Counting the bound states of the well r²e^(−r) + 4e^(−3r)

In the continuum in three dimensions, H = −∇² + V(r) (ħ = 1, mass ½), with V(r) = −15(r²e^(−r) + 4e^(−3r)). For E = 0, −2 and −5, limit the number N(ℓ) of levels below E with angular momentum ℓ, and the total Σ(2ℓ + 1)N(ℓ).

Limits and their constants are rounded outwards to the digits shown (lower ones down, upper ones up), before being turned into whole counts. The tables' limits and the percentages come from the printed numbers.

In t = ln r, N(ℓ) counts the levels of −d²/dt² − q below −λ², where λ = ℓ + ½ and q = r²(E − V). At E = 0, q = 15r⁴e^(−r) + 60r²e^(−3r), which peaks at r ≈ 4.0. As q ≤ 70.34 ≤ 8.5², only ℓ ≤ 7 can count (Hardy). Each nodal interval needs its own share of ∫q₊^p dt, where q₊ = max(q, 0) (Bargmann for p = 1, otherwise Glaser–Martin–Grosse–Thirring):
∫q₊ dt = 290/3 ≈ 96.667, times 1/2, gives N ≤ 48.34/λ
∫q₊² dt = 863825/192 ≈ 4499.1, times 3/16, gives N ≤ 843.6/λ³
∫q₊⁴ dt ≈ 1.5481×10⁷, times 945/8192, gives N ≤ 1786000/λ⁷
Solvable wells in t, with y ∝ r^b, give both limits. Morse's c + A(2y − y²) has ⌈(√A − √(λ² − c))/|b| − ½⌉ levels. Pöschl and Teller's c + Ay/(1 + y)² has ⌈(√(A + b²/4) − 2√(λ² − c))/b − ½⌉ levels. A negative count means none. Interval arithmetic proves:
(a) Aimed at ℓ = 5, y = (r/3.9)^(5/2) allows q ≥ −26.31 + 384y/(1 + y)², so N ≥ ⌈7.354 − 4√(λ² + 26.31)/5⌉.
(b) Aimed at ℓ = 0, y = (r/5)^(3/2) allows q ≥ −0.01 + 49(2y − y²), so N ≥ ⌈25/6 − 2√(λ² + 0.01)/3⌉.
(c) Aimed at ℓ = 5, y = (r/3.9)³ allows q ≤ 5.08 + 268y/(1 + y)², so N ≤ ⌈4.980 − 2√(λ² − 5.08)/3⌉ for λ² > 5.08.
(d) Aimed at ℓ = 0, y = (r/3.1)² allows q ≤ 0.14 + 316y/(1 + y)², so N ≤ ⌈8.403 − √(λ² − 0.14)⌉.
The table has the three integral limits that depend on λ, which are to be rounded down, and the lettered ones, which are to be rounded up. Then come the range that all the limits prove, and the true N from a validated node count.
ℓ | p=1 | p=2 | p=4 | (a) | (b) | (c) | (d) | proved | N
0 | 96.7 | 6750 | 229000000 | 3.23 | 3.82 | none | 8.08 | 4–9 | 6
1 | 32.3 | 250 | 105000 | 3.07 | 3.16 | none | 6.96 | 4–7 | 5
2 | 19.4 | 53.991 | 2930 | 2.78 | 2.49 | 4.26 | 5.94 | 3–5 | 4
3 | 13.9 | 19.7 | 278 | 2.38 | 1.83 | 3.20 | 4.93 | 3–4 | 3
4 | 10.8 | 9.26 | 47.8 | 1.89 | 1.16 | 2.39 | 3.92 | 2–3 | 3
5 | 8.79 | 5.08 | 11.8 | 1.33 | 0.49 | 1.64 | 2.92 | 2 | 2
6 | 7.44 | 3.08 | 3.65 | 0.72 | −0.17 | 0.92 | 1.92 | 1 | 1
7 | 6.45 | 1.9997 | 1.34 | 0.08 | −0.84 | 0.22 | 0.92 | 1 | 1
The total, 139, is bracketed by 4 + 12 + 15 + 21 + 18 + 22 + 13 + 15 = 120 and 9 + 21 + 25 + 28 + 27 + 22 + 13 + 15 = 160. For ℓ ≤ 7, Bargmann alone allows 737, and all the integrals 568. Numerically, as λ rises from ½, N drops at λ ≈ 0.7509, 1.8268, 3.1786, 4.7251, 6.2397 and 7.6986. These have Σλ ≈ 24.4197 and Σλ³ ≈ 843.350, which are 51% and 99.97% of their Lieb–Thirring limits, 48.34 and 843.6.

At E = −2, q = −2r² + 15r⁴e^(−r) + 60r²e^(−3r), which peaks at r ≈ 3.3 and vanishes at 5.38. As q ≤ 43.88 ≤ 7.5², only ℓ ≤ 6 can count. The integrals are about 48.312, 1370.2 and 1838800, so N ≤ 24.16/λ, 257.0/λ³ and 212200/λ⁷.
(a) Aimed at ℓ = 4, y = r/3.3 allows q ≥ −68.13 + 110(2y − y²), so N ≥ ⌈9.988 − √(λ² + 68.13)⌉.
(b) Aimed at ℓ = 0, y = (r/3.5)² allows q ≥ −0.01 + 40(2y − y²), so N ≥ ⌈2.662 − √(λ² + 0.01)/2⌉.
(c) Aimed at ℓ = 4, y = (r/3.2)⁴ allows q ≤ 8.21 + 148y/(1 + y)², so N ≤ ⌈2.583 − √(λ² − 8.21)/2⌉ for λ² > 8.21.
(d) Aimed at ℓ = 0, y = (r/2.5)² allows q ≤ 0.13 + 196y/(1 + y)², so N ≤ ⌈6.518 − √(λ² − 0.13)⌉.
ℓ | p=1 | p=2 | p=4 | (a) | (b) | (c) | (d) | proved | N
0 | 48.4 | 2060 | 27200000 | 1.71 | 2.40 | none | 6.18 | 3–7 | 4
1 | 16.2 | 76.2 | 12500 | 1.59 | 1.91 | none | 5.07 | 2–6 | 3
2 | 9.67 | 16.5 | 348 | 1.36 | 1.41 | none | 4.05 | 2–5 | 2
3 | 6.91 | 5.995 | 32.99 | 1.02 | 0.91 | 1.58 | 3.04 | 2 | 2
4 | 5.37 | 2.83 | 5.68 | 0.58 | 0.41 | 0.85 | 2.04 | 1 | 1
5 | 4.40 | 1.55 | 1.40 | 0.06 | −0.09 | 0.24 | 1.03 | 1 | 1
6 | 3.72 | 0.94 | 0.44 | −0.52 | −0.59 | −0.33 | 0.03 | 0 | 0
The total, 57, is bracketed by 3 + 6 + 10 + 14 + 9 + 11 = 53 and 7 + 18 + 25 + 14 + 9 + 11 = 84.

At E = −5, q = −5r² + 15r⁴e^(−r) + 60r²e^(−3r), which peaks at r ≈ 2.6 and vanishes at 3.73. As q ≤ 17.3 ≤ 4.5², only ℓ ≤ 3 can count. The integrals are about 17.971, 178.55 and 35317, so N ≤ 8.986/λ, 33.48/λ³ and 4075/λ⁷.
(a) Aimed at ℓ = 2, y = (r/2.6)^(3/2) allows q ≥ −15.59 + 32(2y − y²), so N ≥ ⌈3.271 − 2√(λ² + 15.59)/3⌉.
(b) Aimed at ℓ = 0, y = (r/2.6)² allows q ≥ −0.04 + 12(2y − y²), so N ≥ ⌈1.232 − √(λ² + 0.04)/2⌉.
(c) Aimed at ℓ = 2, y = (r/2.5)⁶ allows q ≤ 4.71 + 60y/(1 + y)², so N ≤ ⌈0.885 − √(λ² − 4.71)/3⌉ for λ² > 4.71.
(d) Aimed at ℓ = 0, y = r/2.3 allows q ≤ 18(2y − y²), so N ≤ ⌈3.743 − λ⌉.
ℓ | p=1 | p=2 | p=4 | (a) | (b) | (c) | (d) | proved | N
0 | 17.98 | 268 | 522000 | 0.61 | 0.96 | none | 3.25 | 1–4 | 2
1 | 5.991 | 9.92 | 239 | 0.45 | 0.47 | none | 2.25 | 1–3 | 1
2 | 3.60 | 2.15 | 6.68 | 0.15 | −0.03 | 0.48 | 1.25 | 1 | 1
3 | 2.57 | 0.79 | 0.64 | −0.25 | −0.53 | −0.03 | 0.25 | 0 | 0
The total, 10, is bracketed by 1 + 3 + 5 = 9 and 4 + 9 + 5 = 18.